Bottom of the lowest band, from local energies, in a one-dimensional lattice with a centre of inversion

A particle in the infinite continuum has H = −∇² + V, where

V = −2 C₁ − 1.5 C₂ + 1.5 C₃
C₁ = cos 2x
C₂ = cos 3x
C₃ = cos 5x

Here x is the position times the lattice's wave number b, and energies are in units of ħ²b²/2m. Bound the least energy E₀, which is measured from V's mean.

Bounds are rounded outwards (lower ones down, upper ones up). Percentages come from the printed numbers.

Term by term V ≥ −(2×1 + 1.5×1 + 1.5×1) = −5, and subdividing the cell proves V ≥ v = −2.57. To improve on E₀ ≥ −2.57, write H = (∇ + ∇S)†·(∇ + ∇S) + ε, with S real and periodic. Here ε = V + ∇²S − |∇S|² is the local energy of exp(−S). The first term is nonnegative and annihilates exp(−S), so min ε ≤ E₀ ≤ max ε (Barta).

Build S from C₁, C₂ and C₃. Each symmetrized wave C below has −∇²C = tC, so its coefficient in ∇Cᵢ·∇Cⱼ is that in CᵢCⱼ times (tᵢ + tⱼ − t)/2.

wave | t | size at most
C₁ | 4 | 1
C₂ | 9 | 1
C₃ | 25 | 1
C₄ = cos x | 1 | 1
C₅ = cos 4x | 16 | 1
C₆ = cos 6x | 36 | 1
C₇ = cos 7x | 49 | 1
C₈ = cos 8x | 64 | 1
C₉ = cos 10x | 100 | 1

C₁² = 1/2 + (1/2) C₅, so |∇C₁|² = 2 − 2 C₅
C₁C₂ = (1/2) C₄ + (1/2) C₃, so ∇C₁·∇C₂ = 3 C₄ − 3 C₃
C₁C₃ = (1/2) C₂ + (1/2) C₇, so ∇C₁·∇C₃ = 5 C₂ − 5 C₇
C₂² = 1/2 + (1/2) C₆, so |∇C₂|² = 9/2 − (9/2) C₆
C₂C₃ = (1/2) C₁ + (1/2) C₈, so ∇C₂·∇C₃ = (15/2) C₁ − (15/2) C₈
C₃² = 1/2 + (1/2) C₉, so |∇C₃|² = 25/2 − (25/2) C₉

For S = s₁C₁ + s₂C₂ + s₃C₃, ε has mean −2 s₁² − 4.5 s₂² − 12.5 s₃², and its terms include C₁ times −2 − 4 s₁ − 15 s₂s₃, C₂ times −1.5 − 9 s₂ − 10 s₁s₃ and C₃ times 1.5 − 25 s₃ + 6 s₁s₂.

The coefficients −0.5, −1/6 and 0.06 would make ∇²S cancel V. Tuned for a term-by-term estimate, S = −0.33 C₁ − 0.14 C₂ + 0.071 C₃ gives
ε = −0.3690125 − 0.5309 C₁ − 0.0057 C₂ + 0.0022 C₃ − 0.2772 C₄ + 0.2178 C₅ + 0.0882 C₆ − 0.2343 C₇ − 0.1491 C₈ + 0.0630125 C₉.
The waves add up to at most 1.5685 in size, so E₀ ≥ −1.938.

Tuned for the true minimum, S = −0.42 C₁ − 0.075 C₂ + 0.055 C₃ gives
ε = −0.415925 − 0.258125 C₁ − 0.594 C₂ + 0.314 C₃ − 0.189 C₄ + 0.3528 C₅ + 0.0253125 C₆ − 0.231 C₇ − 0.061875 C₈ + 0.0378125 C₉.
At x = 0, ε ≈ −1.020, and subdivision proves −1.021 ≤ ε ≤ 0.95 everywhere.

Since min ε is concave in S, it can be maximized numerically, and then proved by subdivision. The listed waves join S in order of their terms' sizes in the last ε above. The shortfall is measured from the upper end of −0.7069086 ≤ E₀ ≤ −0.7069085, which Ritz's method and a Schur complement give in 55 fully symmetric functions (the ground state is positive, so it has that symmetry).

waves in S | rounded coefficients of C₁, C₂, C₃ | E₀ ≥ | relative shortfall | time
C₁, C₂ and C₃ | −0.42, −0.074, 0.054 | −1.014 | 43% | 12 ms
+ C₅, C₇ | −0.48, −0.098, 0.064 | −0.876 | 24% | 15 ms
+ C₄, C₆, C₈, C₉ | −0.40, −0.064, 0.058 | −0.729 | 3.1% | 24 ms
+ 9 more from the previous row's ε | −0.41, −0.057, 0.058 | −0.706970 | 0.0087% | 78 ms

Second-order perturbation theory gives −2²×(1/2)/4 − 1.5²×(1/2)/9 − 1.5²×(1/2)/25 ≈ −0.6700, which is provably too high, by about 5.2% of |E₀|.

Scale V by λ, and compare the first row's bound and relative shortfall with those of the Schur complement on the 6 functions of least t, which lowers λV among the rest to a floor proved afresh for each λ. Barta's bounds use the unrounded coefficients.

λ | E₀ at most | floor of λV | rounded coefficients in S | Barta | Schur
0.25 | −0.04084148 | −0.641 | −0.13, −0.034, 0.016 | −0.0829 (103%) | −0.04084159 (0.00027%)
1 | −0.7069085 | −2.57 | −0.42, −0.074, 0.054 | −1.014 (43%) | −0.70710 (0.027%)
4 | −6.513 | −10.3 | −1.1, −0.05, 0.14 | −6.77 (3.9%) | −6.525 (0.18%)
16 | −32.83 | −41 | −1.8, −0.29, 0.42 | −33.17 (1.0%) | −33.13 (0.91%)

The Schur bound is the higher at each of these depths.